Be³⁺ at 0.3 bohr from a hard wall, in an electric field of 50: a lower bound from the local energy, built term by term

An electron moves at distance r from a nucleus of charge 4 fixed at the origin. An electric field of 50 is parallel to z. A hard wall confines it to z ≥ −0.3. E is the ground-state energy. In atomic units
  H = −∇²/2 + V, with V = 50z − 4/r.
A large variational calculation gives E ≈ −2.6605 (computed). The task is to prove a lower bound without a basis set.

The configurations are |z| ≤ r with z ≥ −0.3. The lowest state is unique and has no nodes, so it is a function of r and z. With Δ = ∇²,
  |∇r|² = 1, |∇z|² = 1, ∇r·∇z = z/r, Δr = 2/r, Δz = 0.

The local energy of φ = exp(−S) is
  W = Hφ/φ = V + ΔS/2 − |∇S|²/2.
For any state ψ of this form, integration by parts gives ⟨ψ|H − W|ψ⟩ = ∫|∇ψ − ψ∇φ/φ|²/2 ≥ 0, so E ≥ inf W (Barta's inequality). Here S must be finite inside the region. It may have cusps, but no kink across a surface, which would add a delta function to W. W is concave in the coefficients of S, so optimizing them is a convex problem with one constraint for each configuration, and only a few constraints are active. Adding a multiple of f to S changes W at the rate Δf/2 − ∇S·∇f. It can raise the best bound by at most its coefficient times the sum of these rates, weighted by the active constraints' Lagrange multipliers. Limits are for ε → 0⁺. Where W diverges, the constraint is that its leading coefficient is not negative, and the rates are those of that coefficient. The rates use the printed coefficients. Multipliers and optimized values are only computed. The multipliers add up to 1, apart from those where W diverges, and negligible ones are left out. “Proved” means that W ≥ the bound, with its denominators cleared, was verified rigorously for all configurations by Bernstein subdivision. Proved bounds are rounded down, and the gaps and their percentages come from the bounds and E as printed.

Start with S = αr + βz + γ ln(0.3 + z), for which
  W = (α − 4)/r − α²/2 + 50z − γ/(2(0.3 + z)²) − (β + γ/(0.3 + z))²/2 − αz(β + γ/(0.3 + z))/r.
With γ = −0.7, β = 3.26 and α = 4.4, E ≥ −6.8 is proved, which leaves a gap of 4.1 to the computed E.
At the optimum, the active constraints are:
  (1) r = 0.13, z = 0.13 (along +z): multiplier 0.47
  (2) r = 0.174, z = −0.174 (along −z): multiplier 0.43
  (3) r = 1/ε + 0.05, z = −0.05 (far away, at 90° to +z): W → −α²/2 − β²/2 − 4βγ − 8γ² − 8γ − 5/2, multiplier 0.1
Constraint (1) lies on r = z, where
  W = (α − 4)/z + 50z − γ/(2(0.3 + z)²) − (α + β + γ/(0.3 + z))²/2.

Each new term comes from a scan of simple ones, with constants sized from the variational wave function. Every candidate in turn is added, with all the coefficients roughly optimized, and one is picked by how much of the gap it closes, with a penalty for a long Δf. The other candidates shown are sampled afterwards, favouring those that gain, but leaving out any that beat it or nearly tie. Pairs of the candidates shown are tried too, though some may be skipped. A pair is kept only if it looks clearly better than those tried that include the term picked and have no tiny coefficient. The search also tries dropping a term that it added earlier, or changing any constant in it. These tries are reported only when they are adopted.

Round 1. About 45 candidates are tried for a term δf, including these:
  f = z³/r², Δf = 6z/r² − 10z³/r⁴.
  f = ln(0.3 + r² − z²), Δf = 120/(3 + 10r² − 10z²)².
  f = ln(0.03 + r² − z²), Δf = 1200/(3 + 100r² − 100z²)².
  f = z/(0.1 + r)², Δf = 6z/(0.1 + r)⁴ − 8z/(r(0.1 + r)³).
  f = 1/(0.3 + r − z), Δf = −2/(r(0.3 + r − z)²) + 4/(0.3 + r − z)³ − 4z/(r(0.3 + r − z)³).
  f = r²/(0.3 + r), Δf = 6/(0.3 + r) − 6r/(0.3 + r)² + 2r²/(0.3 + r)³.
  f = ln(0.1 + r + z), Δf = 20/(r(1 + 10r + 10z)²).
With all the coefficients optimized again:
  f | rates at (1), (2), (3) | weighted sum | best δ | bound
  z³/r² | −21, 18, 0 | −2.1 | −0.056 | −6.6
  ln(0.3 + r² − z²) | 6.7, 6.7, 0 | 6.0 | 0.34 | −5.4
  ln(0.03 + r² − z²) | 67, 67, 0 | 60 | 0.070 | −4.5
  z/(0.1 + r)² | −170, 78, 0 | −46 | −0.0063 | −6.6
  1/(0.3 + r − z) | −85, 33, 0 | −26 | −0.047 | −6.0
  r²/(0.3 + r) | 2.0, 0.28, −4.4 | 0.62 | 0.45 | −6.5
  ln(0.1 + r + z) | −28, 57, 0 | 11 | 0.062 | −6.3
Keep ln(0.03 + r² − z²), so that S = αr + βz + γ ln(0.3 + z) + δ ln(0.03 + r² − z²).
With δ = 0.07, γ = −0.9, β = 3.7 and α = 4, E ≥ −4.49 is proved, which leaves a gap of 1.8.
At the optimum, the active constraints are:
  (1) r = 0.217, z = 0.106 (at 61° to +z): multiplier 0.67
  (2) r = 0.212, z = −0.176 (at 146° to +z): multiplier 0.33
  (3) r = ε, z = 0 (at the origin, at 90° to +z): εW → α − 4, multiplier 1.1

Round 2. About 45 candidates are tried for a term ηf, including these:
  f = z/(0.3 + r²), Δf = 8r²z/(0.3 + r²)³ − 10z/(0.3 + r²)².
  f = ln(0.1 + r), Δf = 2/(r(0.1 + r)) − 1/(0.1 + r)².
  f = ln(0.1 + r − z), Δf = 20/(r(1 + 10r − 10z)²).
  f = z³/(1 + r)², Δf = 6z/(1 + r)² − 16z³/(r(1 + r)³) + 6z³/(1 + r)⁴.
  f = 1/(0.1 + r + z), Δf = −2/(r(0.1 + r + z)²) + 4/(0.1 + r + z)³ + 4z/(r(0.1 + r + z)³).
With all the coefficients optimized again:
  f | rates at (1), (2), (3) | weighted sum | best η | bound
  z/(0.3 + r²) | −11.9, 22.1, 0 | −0.68 | −0.097 | −4.44
  ln(0.1 + r) | −6.5, −13, 10 | 2.4 | 0.032 | −4.42
  ln(0.1 + r − z) | 2.6, −27, 10 | 3.8 | 0.026 | −4.40
  z³/(1 + r)² | 0.12, 0.14, 0 | 0.13 | 3.3 | −4.19
  1/(0.1 + r + z) | 61, −100, −100 | −100 | −0.0017 | −4.38
Keep z³/(1 + r)², so that S = αr + βz + γ ln(0.3 + z) + δ ln(0.03 + r² − z²) + ηz³/(1 + r)².
With η = 3, δ = 0.07, γ = −0.96, β = 3.88 and α = 4, E ≥ −4.22 is proved, which leaves a gap of 1.6.
At the optimum, the active constraints are:
  (1) r = 0.247, z = 0.174 (at 45° to +z): multiplier 0.53
  (2) r = 0.216, z = −0.154 (at 135° to +z): multiplier 0.47
  (3) r = ε, z = 0 (at the origin, at 90° to +z): εW → α − 4, multiplier 1.6

Round 3. About 45 candidates are tried for a term ζf, including these:
  f = z²/(1 + r)², Δf = 2/(1 + r)² − 12z²/(r(1 + r)³) + 6z²/(1 + r)⁴.
  f = r²/(0.1 + r), Δf = 6/(0.1 + r) − 6r/(0.1 + r)² + 2r²/(0.1 + r)³.
  f = z³/r².
  f = z²/(0.1 + r)², Δf = 2/(0.1 + r)² − 12z²/(r(0.1 + r)³) + 6z²/(0.1 + r)⁴.
With all the coefficients optimized again:
  f | rates at (1), (2), (3) | weighted sum | best ζ | bound
  z²/(1 + r)² | −0.60, −0.62, 0 | −0.61 | −0.79 | −3.94
  r²/(0.1 + r) | −1.3, −1.0, 0 | −1.2 | −0.21 | −4.03
  z³/r² | −1.7, 2.3, 0 | 0.18 | no gain (meaning under about 1% of what is left to gain)
  z²/(0.1 + r)² | −8.7, −11, 0 | −9.8 | −0.063 | −3.80
Keep z²/(0.1 + r)², so that S = αr + βz + γ ln(0.3 + z) + δ ln(0.03 + r² − z²) + ηz³/(1 + r)² + ζz²/(0.1 + r)².
With ζ = −0.06, η = 3.5, δ = 0.038, γ = −1, β = 4.01 and α = 4.024, E ≥ −3.83 is proved, which leaves a gap of 1.2.
The search went further, but those steps are left out, as each gained little or was not proved.

In all, S = 4.024r + 4.01z − ln(0.3 + z) + 0.038 ln(0.03 + r² − z²) + 3.5z³/(1 + r)² − 0.06z²/(0.1 + r)²
gives E ≥ −3.83. The gap is 28% of the first one. Optimized, all the terms give −3.80, and leaving out one that was added earlier would give:
  without ln(0.03 + r² − z²): −4.39
  without z³/(1 + r)²: −4.28